Exact dimer ground states of a spin-(½, ½, 5/2) chain with one dimer and a lone spin per cell

Each cell n ∈ ℤ has spins aₙ, bₙ and cₙ of lengths ½, ½ and 5/2 (ħ = 1), in that order. With Tₙ = aₙ + bₙ,

H = D + λV, D = Σₙ 0.5 Tₙ², V = Σₙ [aₙ·Tₙ₊₁ + cₙ·Tₙ₊₁ + 2 aₙ₊₁·Tₙ].

Singlets on these dimers have energy 0. Bracket the range −λ₋ ≤ λ ≤ λ₊ in which no state is lower.

Bounds are rounded outwards (lower ones down, upper ones up), but values after ≈ are rounded to the nearest. Percentages come from the printed bounds.

If C is a spin, or a sum of spins, outside a dimer of total spin T, and has length at most ℓ, then −r T²/2 ≤ C·T ≤ ℓ T²/2, with r = 1 for ℓ = ½ and ℓ + 1 otherwise, the triplet being the worst case. H ≥ 0 as long as each dimer's term in D pays for its terms in λV.

For λ > 0, the terms of V, grouped by dimer, obey (aₙ₋₁ + cₙ₋₁ + aₙ₊₁)·Tₙ + aₙ₊₁·Tₙ ≥ −(9/2 + 1) Tₙ²/2, so λ₊ ≥ 2/11.

Any state with ⟨λV⟩ < 0 wins once |λ| > ⟨D⟩/|⟨V⟩|. Trial states that gained little or nothing are left out. As a product state that repeats every two cells, couple c₁ + a₃ (spin 3) with b₂ to total spin 5/2, pointing up, so that ⟨c₁·b₂⟩ = −5/3, ⟨b₂·a₃⟩ = −1/3, ⟨cᶻ₁⟩ = 50/21, ⟨aᶻ₃⟩ = 10/21 and ⟨bᶻ₂⟩ = −5/14; likewise c₂ + a₄ with b₃, pointing down. Per cell this has ⟨D⟩ = 541/588 and ⟨V⟩ = −272/63, so λ₊ ≤ 1623/7616 ≈ 0.2131. Matrix-product states of bond dimension χ give λ₊ ≤ 0.9435/4.7203 ≤ 0.1999 (χ = 4), 0.8724/4.4097 ≤ 0.1979 (χ = 8) and 0.8668/4.3873 ≤ 0.1976 (χ = 16). Sharing each term among its copies in a cluster, equally or optimally, gives these lower bounds on λ₊:

best cluster tried of each length | equal shares | optimized | short of 0.1976 by | time
a₁…b₂ | 0.136 | 0.172 | 13% | 0.02 s
c₁…b₃ | 0.175 | 0.177 | 10% | 0.04 s
a₁…a₃ | 0.121 | 0.1911 | 3.3% | 0.05 s
a₁…b₃ | 0.150 | 0.1913 | 3.2% | 0.2 s
c₁…b₄ | 0.183 | 0.1917 | 3.0% | 5 s

So 0.1917 ≤ λ₊ ≤ 0.1976. The lower bound comes from the row c₁…b₄, and the upper from the state with χ = 16, by separate certificates that are not printed.

For λ < 0, the terms of −V, grouped by dimer, obey −(aₙ₋₁ + cₙ₋₁ + aₙ₊₁)·Tₙ − aₙ₊₁·Tₙ ≥ −(7/2 + 1/2) Tₙ²/2, so λ₋ ≥ 1/4.

As a product state that repeats every cell, point a₁, b₁, c₁ up. Per cell this has ⟨D⟩ = 1 and ⟨V⟩ = 4, so λ₋ ≤ 1/4. So λ₋ = 1/4 exactly.